Ground-state conditions on ⟨Z⟩ for the spin-1/2 XYZ model in a field on the deltoidal trihexagonal lattice, J = (1, 1), η = 0.5, Δ = −0.3, h = 0.6

Spins 1/2 with Pauli matrices X, Y, Z sit on the infinite deltoidal trihexagonal lattice (the dual of the tiling 3.4.6.4). Its 2D cell has six sites (A, B1 to B3, C1, C2), and B1(−1,1) is B1 shifted by (−1,1) cells. Each cell's twelve bonds form two symmetry classes:
class 1, J₁ = 1: A–B1, A–B1(−1,1), A–B2, A–B2(−1,0), A–B3, A–B3(0,1) (making a connected net)
class 2, J₂ = 1: B1–C1, B1–C2, B2–C1(0,1), B2–C2, B3–C1, B3–C2(−1,0) (making a connected net)
H = Σ J (XᵢXⱼ + η YᵢYⱼ + Δ ZᵢZⱼ) − h Σ Zᵢ counts each bond once, with η = 0.5, Δ = −0.3 and h = 0.6. Bound m(B), the mean of ⟨Z⟩ over the B sites, from both sides, for every periodic state that has the least energy per site, e.

Bounds and ranges are rounded outwards (lower ends down, upper ends up), and a tiny safety margin can shift even round values. Widths and percentages come from the printed numbers.

Let x₁, x₂ be the means of ⟨XX⟩ over each class, y₁, y₂ those of ⟨YY⟩ over each class, z₁, z₂ those of ⟨ZZ⟩ over each class and m(A), m(B), m(C) those of ⟨Z⟩ over each letter's sites. Then e = x₁ + x₂ + 0.5 y₁ + 0.5 y₂ − 0.3 z₁ − 0.3 z₂ − 0.1 m(A) − 0.3 m(B) − 0.2 m(C). A ground state is stationary, ⟨[H, O]⟩ = 0 for any local O. It is also stable, ⟨P†[H, P]⟩ ≥ 0, as no local operator P can lower its energy (Bratteli–Kishimoto–Robinson). Both conditions are linear in the state, so they survive averaging over symmetries.

Call B1 site 0 and its neighbours A, A(1,−1), C1, C2 sites 1 to 4. Then
  [H, X₀]/2i = −0.6 Y₀ − 0.3 Y₀Z₁ − 0.3 Y₀Z₂ − 0.3 Y₀Z₃ − 0.3 Y₀Z₄ − 0.5 Z₀Y₁ − 0.5 Z₀Y₂ − 0.5 Z₀Y₃ − 0.5 Z₀Y₄
  [H, Y₀]/2i = 0.6 X₀ + 0.3 X₀Z₁ + 0.3 X₀Z₂ + 0.3 X₀Z₃ + 0.3 X₀Z₄ + Z₀X₁ + Z₀X₂ + Z₀X₃ + Z₀X₄
For P = aX₀ + ibY₀, stability reads a²(0.6 m(B) + 0.6 z₁ + 0.6 z₂ − y₁ − y₂) + 2ab(−0.6 − 0.6 m(A) − 0.6 m(C)) + b²(0.6 m(B) + 0.6 z₁ + 0.6 z₂ − 2x₁ − 2x₂) ≥ 0 for all real a and b. In particular a = ±b gives 1.2 m(B) + 1.2 z₁ + 1.2 z₂ − y₁ − y₂ − 2x₁ − 2x₂ − 1.2 − 1.2 m(A) − 1.2 m(C) ≥ 0 and 1.2 m(B) + 1.2 z₁ + 1.2 z₂ − y₁ − y₂ − 2x₁ − 2x₂ + 1.2 + 1.2 m(A) + 1.2 m(C) ≥ 0.

Any state bounds e from above. These repeat a unit along the given cell vectors, perhaps with commuting or disjoint gates on top, so that interval arithmetic can evaluate them on the infinite lattice.
optimized unit | repeated by | e ≤
six unentangled spins | (1,0) (0,1) | −2.0666
six spins with 12 commuting gates exp(−iθSᶻSᶻ), one a bond, in local axes | (1,0) (0,1) | −2.0711
one 16-site and one 8-site cluster | (2,−2) (1,1) | −2.0699
one 16-site and one 8-site cluster joined by four 4-site and two 2-site gates | (2,−2) (1,1) | −2.0712

The matrix ⟨P†Q⟩ over any list of operators is positive semidefinite in every state. A ground state averaged over symmetries keeps its energy, so entries can be equated under translations and 12 point operations, and many vanish or coincide by spin symmetries and time reversal. Optimizing over the remaining entries, or moments, is a semidefinite program, whose dual certificate is verified in interval arithmetic. Lists are centred on A, B1 and C1, with 1 included, and reach is the sum of an operator's sites' distances from the centre, in bonds. This positivity uses X, Y, Z to reach 2 (57+45+30); H's own bond strings to reach 1 (18+12+9); other Pauli strings on bonds to reach 1 (36+24+18); products of spins two steps apart to reach 2 (243+144+81). Stability uses X, Y, Z to reach 1 (21+15+12); bond strings to reach 1 (54+36+27). The equations come from those short products O of two listed operators whose commutator needs no new moment. Each row minimizes and maximizes m(B), and also e where no trial energy is assumed.
row | constraints | moments | equations | m(B) | width, of the possible 2 | e | seconds for m(B)
1 | positivity, and e at most the unentangled state's | 1108 | 0 | 0.128 to 0.286 | 7.9% | ≥ −2.0724 | 5
2 | positivity, and e at most the best trial state's | 1108 | 0 | 0.172 to 0.243 | 3.6% | ≥ −2.0724 | 7
3 | positivity and stationarity, with no trial state | 1108 | 35 | −0.989 to 0.984 | 99% | −2.0723 to 2.1541 | 4
4 | row 3, and stability for P on one site | 1108 | 35 | −0.974 to 0.953 | 96% | −2.0723 to 0.1001 | 5
5 | row 3, and stability for sums of one-site operators | 1108 | 35 | −0.562 to 0.928 | 75% | −2.0723 to −0.1499 | 3
6 | row 5, with bond strings in those sums | 1108 | 35 | 0.010 to 0.917 | 45% | −2.0723 to −1.0006 | 6
7 | row 6 without stationarity | 1108 | 0 | −0.075 to 0.936 | 51% | −2.0724 to −0.9526 | 4
8 | row 6, and e at most the best trial state's | 1108 | 35 | 0.200 to 0.216 | 0.80% | ≥ −2.0723 | 7
9 | row 8 with longer lists | 2167 | 145 | 0.204 to 0.213 | 0.45% | ≥ −2.0719 | 25

Row 9 takes three-spin products to reach 2 (405+162+81) for positivity and X, Y, Z to reach 2 (57+45+30) for stability. The trial energy alone (row 2) leaves a window of 0.071, stability and stationarity alone (row 6) leave 0.907, and together (row 8) they leave 0.016. With no wavefunction at all, the conditions prove e ≤ −1.0006, which is weaker than even the unentangled state.

The rows' certificates aren't printed. Row 9 gives the best lower bound on e, and a trial state the best upper one. So −2.0719 ≤ e ≤ −2.0712.
The result is 0.204 ≤ m(B) ≤ 0.213, from row 9. The unentangled state has 0.214, which is ruled out, and the best trial state has 0.208. Row 8 also bounds other symmetry-averaged means:
mean | proved range
x₁ | −0.963 to −0.957
x₂ | −0.944 to −0.937
y₁ | −0.036 to −0.020
XX on A–C1 (2 steps apart) | 0.945 to 0.953
XX on A–A(1,0) (2 steps apart) | 0.965 to 0.973
XX on A–B1(−1,0) (3 steps apart) | −0.966 to −0.954

At other fields, row 6 needs no trial state to give:
h | m(B) | e | width of e's range, relative to its lower end
0.2 | −0.600 to 0.890 | −2.0152 to −0.4277 | 79%
0.4 | −0.272 to 0.906 | −2.0365 to −0.6405 | 69%
0.8 | 0.201 to 0.928 | −2.1226 to −1.3169 | 38%
1 | 0.320 to 0.939 | −2.1875 to −1.5891 | 27%
1.4 | 0.487 to 0.956 | −2.3611 to −2.0412 | 14%